Density-matrix bounds for singlet ZnS as its bond stretches, (8e, 8o)

The bond length is set to r = 1.7, 2.05, 2.5, 3, 3.5, 4.1 and 5.1 Å. At each point H is the Coulomb Hamiltonian of 8 electrons in the 8 natural orbitals of a ¹A₁ CASSCF/cc-pVDZ solution, with 19 inner orbitals (10 a₁, 1 a₂, 4 b₁, 4 b₂) kept full. This finite model is defined by its integrals in double precision, and its lower bounds say nothing about the continuum.

Orbitals at 2.05 Å (C2v labels; main atomic weights; outer means beyond the valence shells):
1 (a₁): σ on S; S 3s 85%, Zn 4s 10%
2 (b₂), 3 (b₁): S 3pπ
4 (a₁): σ; S 3p 54%, Zn 4s 34%
5 (a₁): σ*; Zn 4s 49%, S 3p 40%
6 (b₁), 7 (b₂): Zn 4pπ
8 (a₁): outer S d

E(r) is H's lowest singlet eigenvalue, in millihartree (mEh) from −2175.330 hartree. The correlation energy will mean its depth below the restricted Hartree–Fock solution of H that is reached from Φ, the closed-shell determinant of these orbitals with most weight in that state. How do the lower bounds hold up along this path, and do MP2 or coupled cluster fall below them?

Energy bounds are rounded outwards (lower ones down, upper ones up), and MP2, CCSD and CCSD(T) energies towards E. The bounds' gaps, and the percentages that follow, come from the printed numbers.

⟨H⟩ is linear in the one- and two-electron density matrices (the moments), so its minimum under conditions that every state obeys is a lower bound, here certified in interval arithmetic. The minimizing moments are called the optimum. With annihilators a, occupations n = a†a and their total N, ⟨B†B⟩ ≥ 0 for any linear combination B of monomials aa (D), a†a† (Q) or a†a (G). For aaa (T1) or a†aa (T2), the three-electron terms cancel in ⟨B†B + BB†⟩ ≥ 0. The moments are spin-invariant, and obey the sum rules ⟨X(N − 8)⟩ = ⟨XS_z⟩ = 0 for X = 1 or a†a.

Full CI gives the trial state Ψ (¹A₁), which is numerically exact, so the gaps below are the lower bounds' own slack.
r | natural occupations | weight of Φ | correlation energy | E ≤
1.7 Å | 2.00 1.97 1.97 1.94 0.04 0.03 0.03 0.01 | 0.94 | 77.1 | 7.536
2.05 Å | 1.99 1.97 1.96 1.91 0.08 0.04 0.03 0.01 | 0.92 | 81.9 | −83.255
2.5 Å | 1.98 1.98 1.98 1.81 0.20 0.02 0.02 0.01 | 0.88 | 82.7 | −62.029
3 Å | 1.97 1.92 1.92 1.90 0.23 0.04 0.02 0.02 | 0.85 | 77.7 | −29.225
3.5 Å | 1.97 1.93 1.79 1.79 0.42 0.06 0.02 0.02 | 0.75 | 82.2 | −19.406
4.1 Å | 1.97 1.94 1.73 1.73 0.54 0.06 0.02 0.02 | 0.69 | 85.8 | −16.921
5.1 Å | 1.97 1.94 1.71 1.71 0.57 0.06 0.02 0.02 | 0.68 | 86.9 | −16.192

Lower bounds, with each gap as a share of the correlation energy:
r | DQ | DQG | DQG+T1 | DQG+T1+T2
1.7 Å | −343 (455%) | −10.74 (24%) | 1.37 (8.0%) | 7.110 (0.55%)
2.05 Å | −456 (455%) | −100.75 (21%) | −90.29 (8.6%) | −83.784 (0.65%)
2.5 Å | −442 (459%) | −83.2 (26%) | −71.56 (12%) | −62.472 (0.54%)
3 Å | −373 (442%) | −59.9 (39%) | −44.55 (20%) | −29.896 (0.86%)
3.5 Å | −410 (475%) | −42.9 (29%) | −30.28 (13%) | −19.923 (0.63%)
4.1 Å | −440 (493%) | −37.3 (24%) | −25.97 (11%) | −17.308 (0.45%)
5.1 Å | −478 (531%) | −35.51 (22%) | −24.54 (9.6%) | −16.532 (0.39%)
mean seconds | 0.07 | 0.1 | 0.3 | 2.1

Next is the DQG optimum, uncertified. An eigenvalue is the least value of a condition's mean square over B with coefficients of norm 1 (– if above −10⁻⁵). At 2.5 Å, 3 Å, 3.5 Å, 4.1 Å and 5.1 Å another singlet is so close that the optimum may resemble a mixture of states.
r | DQG gap | largest difference from Ψ's occupations | T1 eigenvalue | T2 eigenvalue | gap closed by T1
1.7 Å | 18.276 | 0.011 | −0.0097 | −0.015 | 66%
2.05 Å | 17.495 | 0.025 | −0.011 | −0.015 | 60%
2.5 Å | 21.171 | 0.29 | −0.0089 | −0.015 | 55%
3 Å | 30.675 | 0.59 | −0.020 | −0.029 | 50%
3.5 Å | 23.494 | 0.32 | −0.017 | −0.021 | 54%
4.1 Å | 20.379 | 0.30 | −0.016 | −0.018 | 56%
5.1 Å | 19.318 | 0.32 | −0.015 | −0.014 | 57%

At 2.05 Å, Ψ has the leading weights |22220000⟩ 0.921, |22202000⟩ 0.025, |21211010⟩ 0.012 (digits are occupations of that point's natural orbitals, in order). The DQG optimum violates T1, for example on orbitals 2, 3 [S 3pπ] and 8 [outer S d]. For B = a₈↑a₃↑a₂↑ (braces are anticommutators), {B†, B} = n₂↑n₃↑n₈↑ + (1−n₂↑)(1−n₃↑)(1−n₈↑) = 1 − n₂↑ − n₃↑ − n₈↑ + n₂↑n₃↑ + n₂↑n₈↑ + n₃↑n₈↑ has the mean 0.003 in Ψ, but −0.005 in that optimum. Alone, this inequality gives E ≥ −100.21, closing 3.1% of the gap.

That optimum also violates T2, for example on orbitals 3 [S 3pπ], 7 [Zn 4pπ] and 8 [outer S d]. Take B₁ = a†₇↓a₈↑a₃↓ and B₂ = a†₇↑a₈↑a₃↑.
rounded mean of | Ψ | DQG
{B₁†, B₁} = n₃↓(1−n₇↓)n₈↑ + (1−n₃↓)n₇↓(1−n₈↑) = n₇↓ − n₃↓n₇↓ + n₃↓n₈↑ − n₇↓n₈↑ | 0.005 | 0.001
{B₂†, B₂} = n₃↑(1−n₇↑)n₈↑ + (1−n₃↑)n₇↑(1−n₈↑) | 0.004 | −0.001
{B₁†, B₂} = −[n₈↑ + (1−n₈↑)]a†₃↓a†₇↑a₇↓a₃↑ = −a†₃↓a†₇↑a₇↓a₃↑ | −0.001 | −0.005
The last column's −0.001 for B₂ is already impossible, and the cross term makes it worse. For B = B₁ + B₂, ⟨B†B + BB†⟩ = 0.001 − 0.001 − 2×0.005 = −0.010, against 0.007 in Ψ. Alone, this 2×2 block gives E ≥ −100.44, closing 1.8% of the gap.

At 3 Å, where the DQG gap is largest in mEh, Ψ has the leading weights |22220000⟩ 0.853, |22202000⟩ 0.031, |22022000⟩ 0.030. The DQG optimum violates T2, for example on orbitals 1 [S 3sσ] and 2, 3 [S 3pπ]. For B = a†₁↓a₃↑a₂↑, {B†, B} = (1−n₁↓)n₂↑n₃↑ + n₁↓(1−n₂↑)(1−n₃↑) = n₁↓ − n₁↓n₂↑ − n₁↓n₃↑ + n₂↑n₃↑ has the mean 0.006 in Ψ, but −0.006 in that optimum. Alone, this inequality gives E ≥ −59.4, closing 1.6% of the gap.

That optimum also violates T1, for example on orbitals 4 [σ], 5 [σ*] and 6 [Zn 4pσ]. Take B₁ = a₆↑a₅↓a₅↑ and B₂ = a₆↑a₄↓a₄↑.
rounded mean of | Ψ | DQG
{B₁†, B₁} = n₅↑n₅↓n₆↑ + (1−n₅↑)(1−n₅↓)(1−n₆↑) = 1 − n₅↑ − n₅↓ − n₆↑ + n₅↑n₅↓ + n₅↑n₆↑ + n₅↓n₆↑ | 0.861 | 0.372
{B₂†, B₂} = n₄↑n₄↓n₆↑ + (1−n₄↑)(1−n₄↓)(1−n₆↑) | 0.043 | 0.009
{B₁†, B₂} = [n₆↑ + (1−n₆↑)]a†₅↑a†₅↓a₄↓a₄↑ = a†₅↑a†₅↓a₄↓a₄↑ | −0.164 | −0.076
In the last column the cross term's size exceeds the Cauchy–Schwarz limit √(0.372×0.009) = 0.058. For B = B₁ + 4B₂, ⟨B†B + BB†⟩ = 0.372 + 16×0.009 − 8×0.076 = −0.092, against 0.237 in Ψ. Alone, this 2×2 block gives E ≥ −59.6, closing 1.0% of the gap.

At 5.1 Å, Ψ has the leading weights |22220000⟩ 0.677, |22022000⟩ 0.133, |22202000⟩ 0.133. The DQG optimum violates T1, for example on orbitals 2 [Zn 4sσ] and 6 [Zn 4pσ]. For B = a₆↑a₂↓a₂↑, {B†, B} = n₂↑n₂↓n₆↑ + (1−n₂↑)(1−n₂↓)(1−n₆↑) = 1 − n₂↑ − n₂↓ − n₆↑ + n₂↑n₂↓ + n₂↑n₆↑ + n₂↓n₆↑ has the rounded mean 0.000 in Ψ, but −0.007 in that optimum. Alone, this inequality, the better of two tried, gives E ≥ −34.63, closing 4.6% of the gap.

MP2, CCSD (iterated from the CISD amplitudes) and CCSD(T) are floating-point values for the same H, on the restricted Hartree–Fock solution that Φ relaxes to.
r | HOMO–LUMO gap (hartree) | MP2 | CCSD | CCSD(T)
1.7 Å | 0.53 | 16.1 | 8.82 | 7.99
2.05 Å | 0.38 | −72.7 | −81.2 | −82.62
2.5 Å | 0.30 | −39.9 | −59.4 | −61.41
3 Å | 0.30 | −2.2 | −28.43 | −28.89
3.5 Å | 0.28 | 14.8 | −18.55 | −18.94
4.1 Å | 0.27 | 21.6 | −16.20 | −16.36
5.1 Å | 0.26 | 23.6 | −15.55 | −15.57
All the values shown lie above the upper bounds, and so above E.

One point's lower bound and another's upper bound enclose E(5.1 Å) − E(2.05 Å), which the trial energies put at 67.063.
conditions | at least | at most | width over that
DQG | −35.51 − (−83.255) = 47.745 | −16.192 − (−100.75) = 84.558 | 55%
DQG+T1 | −24.54 − (−83.255) = 58.715 | −16.192 − (−90.29) = 74.098 | 23%
DQG+T1+T2 | −16.532 − (−83.255) = 66.723 | −16.192 − (−83.784) = 67.592 | 1.3%
DQG proves that 2.05 Å is the lowest of these points in this orbital space, whereas DQ cannot rule out 1.7 Å, 2.5 Å, 3 Å, 3.5 Å, 4.1 Å or 5.1 Å.